Shooting with a truncated series for a quadratic-plus-sextic potential in three dimensions

(a) A particle in three dimensions has H = −∇² + V with V = r⁶ + 9r² (ħ²/2m = 1). E₀ is its lowest energy. Enclose E₀ with a few terms of a Taylor series.
(b) E₀ is its lowest energy with angular momentum ℓ = 1. The rest is as in (a).
(c) E₀ is its lowest energy with angular momentum ℓ = 3. The rest is as in (a).

(a) The ground state has no node, so work among radial states. Here ∇²ψ = ψ″ + 2ψ′/r, with weight r².

Solve (H − E)Pφ = 0 by a series P = Σcₙrⁿ with c₀ = 1, and cut it off, leaving (H − E)Pφ = Rφ. If P > 0 and R ≥ 0, Barta's inequality gives E₀ ≥ E. If R ≤ 0 up to a first zero of P, then Pφ cut off there is a trial state, and E₀ ≤ E.

With E = 9 and φ = e^(−3r²/2), n(n + 1)cₙ = (6n − 12)cₙ₋₂ + cₙ₋₈. So c₂ = 0/6 = 0 and c₄ = 0/20 = 0. Stopping there,
  P = 1 > 0
  R = r⁶ ≥ 0
so E₀ ≥ 9.

With E = 19/2 and φ = e^(−7r²/4), n(n + 1)cₙ = (7n − 13)cₙ₋₂ − (13/4)cₙ₋₄ + cₙ₋₈. So c₂ = 1/6, c₄ = (5/2 − 13/4)/20 = −3/80 and c₆ = (−87/80 − 13/24)/42 = −391/10080. Stopping there,
  P(2) = 1 + 2/3 − 3/5 − 782/315 < 0
  −R = 391r¹²/10080 + 3r¹⁰/80 − 11803r⁸/40320 + 11009r⁶/20160 = r⁶(r² − 3/2)²(391r²/10080 + 517/3360) + 47r⁸/576 + 8059r⁶/40320 ≥ 0 up to r = 2
so E₀ ≤ 19/2 = 9.5.

So 9.00 ≤ E₀ ≤ 9.50, a gap of 5.3% of the zero-point energy. Numerically (uncertified) E₀ ≈ 9.387. On the same scale the lower bound misses it by 4.1%, and the upper by 1.2%.

(b) Writing ψ = rYf(r), with Y a spherical harmonic, makes f a radial function in 5 dimensions, with ∇²f = f″ + 4f′/r and weight r⁴.

With E = 63/4 and φ = e^(−9r²/4), n(n + 3)cₙ = (9n − 45/4)cₙ₋₂ − (45/4)cₙ₋₄ + cₙ₋₈. So c₂ = (27/4)/10 = 27/40 and c₄ = (2673/160 − 45/4)/28 = 873/4480. Stopping there,
  P = 873r⁴/4480 + 27r²/40 + 1 > 0
  R = 873r¹⁰/4480 + 27r⁸/40 − 4273r⁶/3584 + 13203r⁴/17920 = r⁴(r² − 1)²(873r²/4480 + 13203/17920) + 5877r⁸/17920 + 1549r⁶/17920 ≥ 0
so E₀ ≥ 63/4 = 15.75.

With E = 65/4 and φ = e^(−5r²/4), n(n + 3)cₙ = (5n − 55/4)cₙ₋₂ + (11/4)cₙ₋₄ + cₙ₋₈. So c₂ = (−15/4)/10 = −3/8 and c₄ = (−75/32 + 11/4)/28 = 13/896. Stopping there,
  P(2) = 1 − 3/2 + 13/56 < 0
  −R = −13r¹⁰/896 + 3r⁸/8 − 3727r⁶/3584 + 2851r⁴/3584 = r⁴(r² − 3/2)²(128963/390656 − 13r²/896) + (529/390656)r⁴(r² − 287/46)² ≥ 0 up to r = 2
so E₀ ≤ 65/4 = 16.25.

So 15.75 ≤ E₀ ≤ 16.25, a gap of 3.1% of the height above the bottom of the well. Numerically (uncertified) E₀ ≈ 16.051. On the same scale the lower bound misses it by 1.9%, and the upper by 1.2%.

(c) Writing ψ = r³Yf(r), with Y a spherical harmonic, makes f a radial function in 9 dimensions, with ∇²f = f″ + 8f′/r and weight r⁸.

With E = 29 and φ = e^(−5r²/2), n(n + 7)cₙ = (10n − 4)cₙ₋₂ − 16cₙ₋₄ + cₙ₋₈. So c₂ = 16/18 = 8/9 and c₄ = (32 − 16)/44 = 4/11. Stopping there,
  P = 4r⁴/11 + 8r²/9 + 1 > 0
  R = 4r¹⁰/11 + 8r⁸/9 − 53r⁶/11 + 608r⁴/99 = r⁴(r² − 2)²(4r²/11 + 133/99) + r⁴(r² − 89/198)² + 22175r⁴/39204 ≥ 0
so E₀ ≥ 29.

With E = 30 and φ = e^(−3r²/2), n(n + 7)cₙ = (6n − 15)cₙ₋₂ + cₙ₋₈. So c₂ = (−3)/18 = −1/6, c₄ = (−3/2)/44 = −3/88, c₆ = (−63/88)/78 = −21/2288 and c₈ = (−63/208 + 1)/120 = 29/4992. Stopping there,
  P = 29r⁸/4992 − 21r⁶/2288 − 3r⁴/88 − r²/6 + 1 = r²(r² − 4)²(29r²/4992 + 16/429) + (49/286)(r² − 655/294)² + 75479/504504 > 0
  R = 29r¹⁴/4992 − 21r¹²/2288 − 3r¹⁰/88 + 473r⁸/4992 = r⁸(r² − 2)²(29r²/4992 + 12827/912912) + (5/608608)r⁸(r² − 137/2)² ≥ 0
so E₀ ≥ 30.

With E = 31 and φ = e^(−2r²), n(n + 7)cₙ = (8n − 11)cₙ₋₂ − 7cₙ₋₄ + cₙ₋₈. So c₂ = 5/18, c₄ = (35/6 − 7)/44 = −7/264 and c₆ = (−259/264 − 35/18)/78 = −2317/61776. Stopping there,
  P(2) = 1 + 10/9 − 14/33 − 9268/3861 < 0
  −R = 2317r¹²/61776 + 7r¹⁰/264 − 33379r⁸/61776 + 49559r⁶/61776 = r⁶(r² − 2)²(2317r²/61776 + 5453/30888) + 977r⁸/61776 + 5935r⁶/61776 ≥ 0 up to r = 2
so E₀ ≤ 31.

So 30.00 ≤ E₀ ≤ 31.00, a gap of 3.3% of the height above the bottom of the well. Numerically (uncertified) E₀ ≈ 30.525. On the same scale the lower bounds 29.00 and 30.00 miss it by 5.0% and 1.7%, and the upper by 1.6%.